Ground-state bootstrap of a double well coupled to three harmonic modes

On the whole of ℝ⁴, with ħ = 1, H = ½(p_x² + p_y² + p_z² + p_w²) + V and
  V = (x² − 2)² + 0.25(y − x²)² + 0.25(z − x/2)² + 0.5(w − x²/2)².
Bound the ground energy E₀ on both sides.

Bounds, including derived ones, are rounded outwards (lower ones down, upper ones up). Widths and growth factors come from the printed numbers, and keep two significant digits.

Expanded, V = 1.375x⁴ − 0.5x²y − 0.5x²w − 3.9375x² − 0.25xz + 0.25y² + 0.25z² + 0.5w² + 4. The ground state is invariant under (x, z) → (−x, −z). The partial derivatives of V are
  V_x = 5.5x³ − xy − xw − 7.875x − 0.25z
  V_y = −0.5x² + 0.5y
  V_z = −0.25x + 0.5z
  V_w = −0.5x² + w
Stationarity, ⟨[H, O]⟩ = 0, gives
  O = xp_x: ⟨p_x²⟩ = 5.5⟨x⁴⟩ − ⟨x²y⟩ − ⟨x²w⟩ − 7.875⟨x²⟩ − 0.25⟨xz⟩
  O = yp_y: ⟨p_y²⟩ = −0.5⟨x²y⟩ + 0.5⟨y²⟩
  O = zp_z: ⟨p_z²⟩ = −0.25⟨xz⟩ + 0.5⟨z²⟩
  O = wp_w: ⟨p_w²⟩ = −0.5⟨x²w⟩ + ⟨w²⟩
  O = p_y: −0.5⟨x²⟩ + 0.5⟨y⟩ = 0
  O = p_w: −0.5⟨x²⟩ + ⟨w⟩ = 0
So E₀ = ⟨ε⟩, with ε = 4.125x⁴ − 1.25x²y − 1.25x²w − 7.875x² − 0.5xz + 0.5y² + 0.5z² + w² + 4.

Every state has ⟨O†O⟩ ≥ 0, and the ground state also has ⟨O†[H, O]⟩ ≥ 0, as O cannot lower its energy. For O = ∂_x + W, with a polynomial W, these are ⟨P⟩ ≥ 0 and ⟨N⟩ ≥ 0, where
  P = xV_x + W² − W_x, N = ½V_xx − 2WV_x + 0.5|∇W|², and likewise in the other variables.

From below:
  O = ∂_x + 0.3x − 0.2z: P₁ = 5.5x⁴ − x²y − x²w − 7.785x² − 0.37xz + 0.04z² − 0.3
  O = ∂_y + 0.7y − 0.7x²: P₂ = 0.49x⁴ − 1.48x²y + 0.99y² − 0.7
  O = ∂_z − 0.2x + 0.6z: P₃ = 0.04x² − 0.49xz + 0.86z² − 0.6
  O = ∂_w + w − 0.5x²: P₄ = 0.25x⁴ − 1.5x²w + 2w² − 1
  ε − 0.5P₁ − 0.5P₂ − 0.5P₃ − 0.5P₄ = 1.005x⁴ − 0.01x²y − 4.0025x² − 0.07xz + 0.005y² + 0.05z² + 5.3
This equals 1.2 + Σ vᵀGv, where the positive pivots of G's Gaussian elimination show that it is a sum of squares:
  v = (y, x², 1), G = [0.005, −0.005, 0; −0.005, 1.005, −2.01625; 0, −2.01625, 4.1], pivots ≈ 0.0050, 1.0, 0.035
  v = (z, x), G = [0.05, −0.035; −0.035, 0.03], pivots ≈ 0.050, 0.0055
Hence E₀ ≥ 1.2.

Give weight 1 to x and weight 2 to y, z, w and each momentum. Both conditions, for all O up to a total weight, and stationarity, for products of two such O, form a semidefinite program in the moments. Its least and greatest ⟨H⟩ bound E₀, and its duals are checked exactly. The width between the bounds is relative to the zero-point energy, E₀ − min V ≈ 3.29.

constraints | free moments | lower | upper | width | seconds
⟨V⟩ with position moments only | 11 | 0 | none | — | 0.02
weight 2, without ⟨O†[H, O]⟩ ≥ 0 | 8 | 1.30 | none | — | 0.02
weight 2 (10 operators) | 8 | 1.30 | 4.43 | 0.95 | 0.05
weight 3 (18 operators) | 24 | 3.04 | 4.33 | 0.39 | 0.1
weight 4 (54 operators) | 66 | 3.28684 | 3.323 | 0.011 | 2
weight 5 (90 operators) | 176 | 3.28749 | 3.2895 | 6.1×10⁻⁴ | 18

Trial states give E₀ ≤ 3.378 (Hartree product) and E₀ ≤ 3.28768 (26 oscillator states a variable). The bootstrap's upper bound passes the first at weight 4.

With constraints left out at weight 4, each bound's distance from the opposite end of the best interval, [3.28749, 3.28768], grows by the factor in brackets:

restriction | lower | upper
momenta appear in no product | 2.75 (×640) | 4.34 (×30)
⟨O†O⟩ only without momenta | 2.69 (×710) | 3.375 (×2.5)
⟨O†[H, O]⟩ ≥ 0 only to weight 3, stationarity kept | 3.17 (×140) | 3.91 (×18)
no O of weight 4 acts on z | 3.2790 (×10) | 3.324 (×1.0)
no O of weight 4 acts on w | 3.2819 (×6.9) | 3.328 (×1.1)

The same constraints bound other means. The further columns are uncertified.

mean of | certified at weight 4 | a loose optimum at weight 2, without ⟨O†[H, O]⟩ ≥ 0 | Hartree product state
y | [1.574, 1.639] | 2.01 | 1.63
w | [0.787, 0.820] | 1.01 | 0.82
x² | [1.574, 1.639] | 2.01 | 1.63
y² | [3.29, 3.49] | 4.76 | 3.36
z² | [1.028, 1.084] | 1.04 | 1.07
w² | [1.154, 1.203] | 1.51 | 1.16
x²y² | [5.70, 6.21] | not fixed | 5.49
z²w² | [1.21, 1.33] | not fixed | 1.24
yw | [1.299, 1.397] | 2.03 | 1.33

O = x + 0.22z + 0.05xy + 0.04xw − 0.15x³ has zero mean, ⟨O[H, O]⟩ ≤ 0.1894 and ⟨O²⟩ ≥ 1.3372, so E₁ − E₀ ≤ 0.142 (diagonalization gives 0.072). The variance of x is at least 1.574, so the dipole sum rule makes its polarizability at least 4 × 1.574² ≥ 9.909. The harmonic approximation min V + ½Σω, with min V ≈ 0 and ω ≈ 0.62, 0.71, 0.96, 4.72, gives 3.505, which is provably too high.